A particle in a wavy disc with the harmonics 1, 3 and 6

A hard wall follows (1.5ρ cos t, ρ sin t), with ρ = 1 + 0.2 cos t − 0.05 cos 3t + 0.05 cos 6t. Bound the lowest eigenvalue λ of the continuum −∇² inside.

Bounds, including those on the sums u and v, are rounded outwards (lower ones down, upper ones up). Percentages come from the printed bounds.

The area is 1.53375π, so Faber–Krahn gives λ ≥ 3.770. In polar coordinates, these two sums solve −∇²ψ = k²ψ exactly, for k = 1.97 and 2.05:

u = J₀(1.97r) + 0.48 J₁(1.97r) cos θ + 0.69 J₂(1.97r) cos 2θ − 0.07 J₃(1.97r) cos 3θ − 0.63 J₄(1.97r) cos 4θ − 0.44 J₅(1.97r) cos 5θ + 9.3 J₆(1.97r) cos 6θ
v = J₀(2.05r) + 0.59 J₁(2.05r) cos θ + 0.67 J₂(2.05r) cos 2θ + 0.04 J₃(2.05r) cos 3θ − 0.76 J₄(2.05r) cos 4θ + 0.59 J₅(2.05r) cos 5θ + 5.3 J₆(2.05r) cos 6θ

Along the part of the wall that symmetry doesn't repeat, with each term rounded to four decimals and left out if that gives zero:

t | r, θ | u on the wall | v on the wall
0° | 1.800, 0.0° | −0.3860 + 0.0567 + 0.3123 − 0.0275 − 0.1332 − 0.0372 + 0.2526 = 0.0377 | −0.3987 + 0.0342 + 0.2882 + 0.0163 − 0.1776 + 0.0581 + 0.1757 = −0.0038
15° | 1.704, 10.1° | −0.3562 + 0.0931 + 0.3066 − 0.0222 − 0.0875 − 0.0190 + 0.0933 = 0.0081 | −0.3792 + 0.0814 + 0.2888 + 0.0133 − 0.1175 + 0.0299 + 0.0652 = −0.0181
30° | 1.563, 21.1° | −0.2860 + 0.1383 + 0.2490 − 0.0102 − 0.0091 + 0.0056 − 0.0722 = 0.0154 | −0.3215 + 0.1428 + 0.2403 + 0.0062 − 0.0123 − 0.0088 − 0.0507 = −0.0040
45° | 1.500, 33.7° | −0.2445 + 0.1420 + 0.1287 + 0.0040 + 0.0560 + 0.0174 − 0.0906 = 0.0130 | −0.2845 + 0.1524 + 0.1254 − 0.0025 + 0.0761 − 0.0276 − 0.0638 = −0.0245
60° | 1.375, 49.1° | −0.1461 + 0.1380 − 0.0464 + 0.0151 + 0.0580 + 0.0051 + 0.0254 = 0.0491 | −0.1925 + 0.1559 − 0.0458 − 0.0093 + 0.0794 − 0.0081 + 0.0180 = −0.0024
75° | 1.132, 68.1° | 0.0940 + 0.0987 − 0.1996 + 0.0107 − 0.0013 − 0.0048 + 0.0137 = 0.0114 | 0.0448 + 0.1180 − 0.2019 − 0.0067 − 0.0018 + 0.0078 + 0.0098 = −0.0300
90° | 0.950, 90.0° | 0.2984 − 0.2230 − 0.0168 − 0.0076 = 0.0510 | 0.2542 − 0.2284 − 0.0235 − 0.0055 = −0.0032
105° | 0.950, 111.9° | 0.2980 − 0.1041 − 0.1611 − 0.0070 − 0.0007 + 0.0021 + 0.0051 = 0.0323 | 0.2539 − 0.1275 − 0.1650 + 0.0044 − 0.0010 − 0.0035 + 0.0036 = −0.0351
120° | 1.031, 130.9° | 0.2059 − 0.1805 − 0.0355 − 0.0079 + 0.0217 − 0.0014 + 0.0051 = 0.0074 | 0.1588 − 0.2189 − 0.0361 + 0.0050 + 0.0302 + 0.0022 + 0.0036 = −0.0552
135° | 1.049, 146.3° | 0.1852 − 0.2282 + 0.0976 − 0.0019 + 0.0170 − 0.0035 − 0.0125 = 0.0537 | 0.1376 − 0.2761 + 0.0993 + 0.0012 + 0.0236 + 0.0057 − 0.0089 = −0.0176
150° | 1.081, 158.9° | 0.1496 − 0.2531 + 0.1950 + 0.0048 − 0.0027 − 0.0011 − 0.0095 = 0.0830 | 0.1012 − 0.3048 + 0.1980 − 0.0030 − 0.0038 + 0.0018 − 0.0068 = −0.0174
165° | 1.240, 169.9° | −0.0191 − 0.2414 + 0.2832 + 0.0124 − 0.0327 + 0.0049 + 0.0168 = 0.0241 | −0.0686 − 0.2827 + 0.2839 − 0.0077 − 0.0450 − 0.0078 + 0.0120 = −0.1159
180° | 1.350, 180.0° | −0.1243 − 0.2178 + 0.3212 + 0.0173 − 0.0570 + 0.0113 + 0.0552 = 0.0059 | −0.1715 − 0.2480 + 0.3185 − 0.0107 − 0.0781 − 0.0180 + 0.0391 = −0.1687

A fine grid with a bound on the second derivative proves u ≥ 0.0057 and v ≤ −0.0022 on the whole wall. As v(0) = 1, a nodal domain of v lies inside, so λ ≤ 2.05² = 4.2025. If u were negative somewhere inside, that nodal domain would have the level 1.97², and so by Faber–Krahn an area of at least 1.490π. For r ≤ 0.25, |Jₘ(x)| ≤ (x/2)ᵐ/m! gives u ≥ J₀(0.4925) − 0.140 > 0. The remaining area 1.47125π is too small. So u is positive, and by Barta λ ≥ 1.97² = 3.8809. Linear programs for the coefficients, which must leave a margin for the gaps in the grid, give:

highest order | lower | upper | gap/upper | time
0 | 1.78 | 6.71 | 73% | 0.2 s
1 | 2.28 | 6.41 | 64% | 0.3 s
2 | 3.64 | 4.42 | 18% | 0.3 s
4 | 3.70 | 4.37 | 15% | 0.5 s
7 | 3.96 | 4.17 | 5.0% | 0.9 s
11 | 4.037 | 4.095 | 1.4% | 1.4 s
17 | 4.045 | 4.086 | 1.0% | 1.6 s

The best lower bound, 4.045, beats Faber–Krahn by 7.3%.